Inner projections for two anyons with statistics parameter 2/3 in a trap, with inverse-quartic repulsion

Two anyons in a plane gain the phase exp(iπα), α = 2/3, on exchange, and their wavefunction vanishes at contact. They have H = ½(p₁² + p₂² + r₁² + r₂²) + V in oscillator units, with V = 30/r⁴ at distance r. E is the second level with relative angular momentum −2 + α and an unexcited centre of mass.

Bounds are rounded outwards (lower ones down, upper ones up). Gaps come from the printed numbers.

Write the state as f(r) times the free r^(4/3) exp(−r²/4). On f, H = 10/3 + K + V, and means ⟨…⟩ have the weight r^(11/3) exp(−r²/2). Here Krᵏ = k rᵏ − k(k + 8/3) rᵏ⁻², so Kr = −(11/3)/r + r, Kr² = −28/3 + 2r² and Kr³ = −17r + 3r³. Its levels are 0, 2, 4, 6, … ⟨Krᵏ⟩ = 0 and ⟨r⟩ = μ = √2 Γ(17/6)/Γ(7/3) ≈ 2.048363 give ⟨r⁻¹⟩ = (3/11)μ, ⟨r²⟩ = 14/3, ⟨r³⟩ = (17/3)μ, ⟨r⁴⟩ = 280/9, ⟨r⁵⟩ = (391/9)μ, ⟨r⁶⟩ = 7280/27, ⟨r⁷⟩ = (11339/27)μ, ⟨r⁸⟩ = 232960/81, ⟨r⁹⟩ = (396865/81)μ and ⟨r¹⁰⟩ = 8852480/243.

Schwarz's inequality gives V ≥ |g⟩⟨g|/⟨g²/V⟩ for any g. Choosing g = (K − ε)f makes this weaker repulsion solvable: it lifts as many of K's levels above ε as the quadratic form G = ⟨fg⟩ + ⟨g²/V⟩ has negative directions. Try f = 1 − (3/14)r², with Kf = 2 − (3/7)r² and 1/V = r⁴/30:
⟨f²⟩ = ⟨1 − (3/7)r² + (9/196)r⁴⟩ = 1 − 2 + 10/7 = 3/7
⟨r⁴f²⟩ = ⟨r⁴ − (3/7)r⁶ + (9/196)r⁸⟩ = 280/9 − 1040/9 + 8320/63 = 1000/21.
So G = (100/63)(ε − 2)² − (3/7)(ε − 2), negative from 2.000 to 2.270. Hence E − 10/3 ≥ 2.270.

At ε = 3.701, one of two levels must be lifted:
f = 1 − 2.253r + 1.759r² − 0.372r³
g ≈ 8.261/r − 20.1183 + 12.4094r − 2.99206r² + 0.260772r³ (used unrounded)
⟨fg⟩ ≈ −0.417867125
⟨g²/V⟩ ≈ 0.417867040.
G ≈ −0.000000085 < 0, so E − 10/3 ≥ 3.701. Bazley's projection on 2, 3, 4, 8 and 16 of K's eigenfunctions gives 2.943, 3.679, 3.702, 3.713 and 3.72586.

Building f from the first n of 1, r, r², …, with Rayleigh–Ritz in the same, encloses E − 10/3. Gaps are relative to V's shift of this level, about 1.73.
n | lower | upper | gap | time
3 | 3.12 | 8.26 | 297% | 10 ms
4 | 3.70 | 3.86 | 9.2% | 10 ms
6 | 3.7240 | 3.7304 | 0.37% | 20 ms
8 | 3.7260 | 3.7275 | 0.087% | 30 ms
12 | 3.726628 | 3.726690 | 0.0036% | 50 ms
16 | 3.7266672 | 3.7266729 | 0.00033% | 0.095 s
24 | 3.726668555 | 3.726668621 | 3.8×10⁻⁶% | 0.23 s
So 7.060001888 ≤ E ≤ 7.060001955.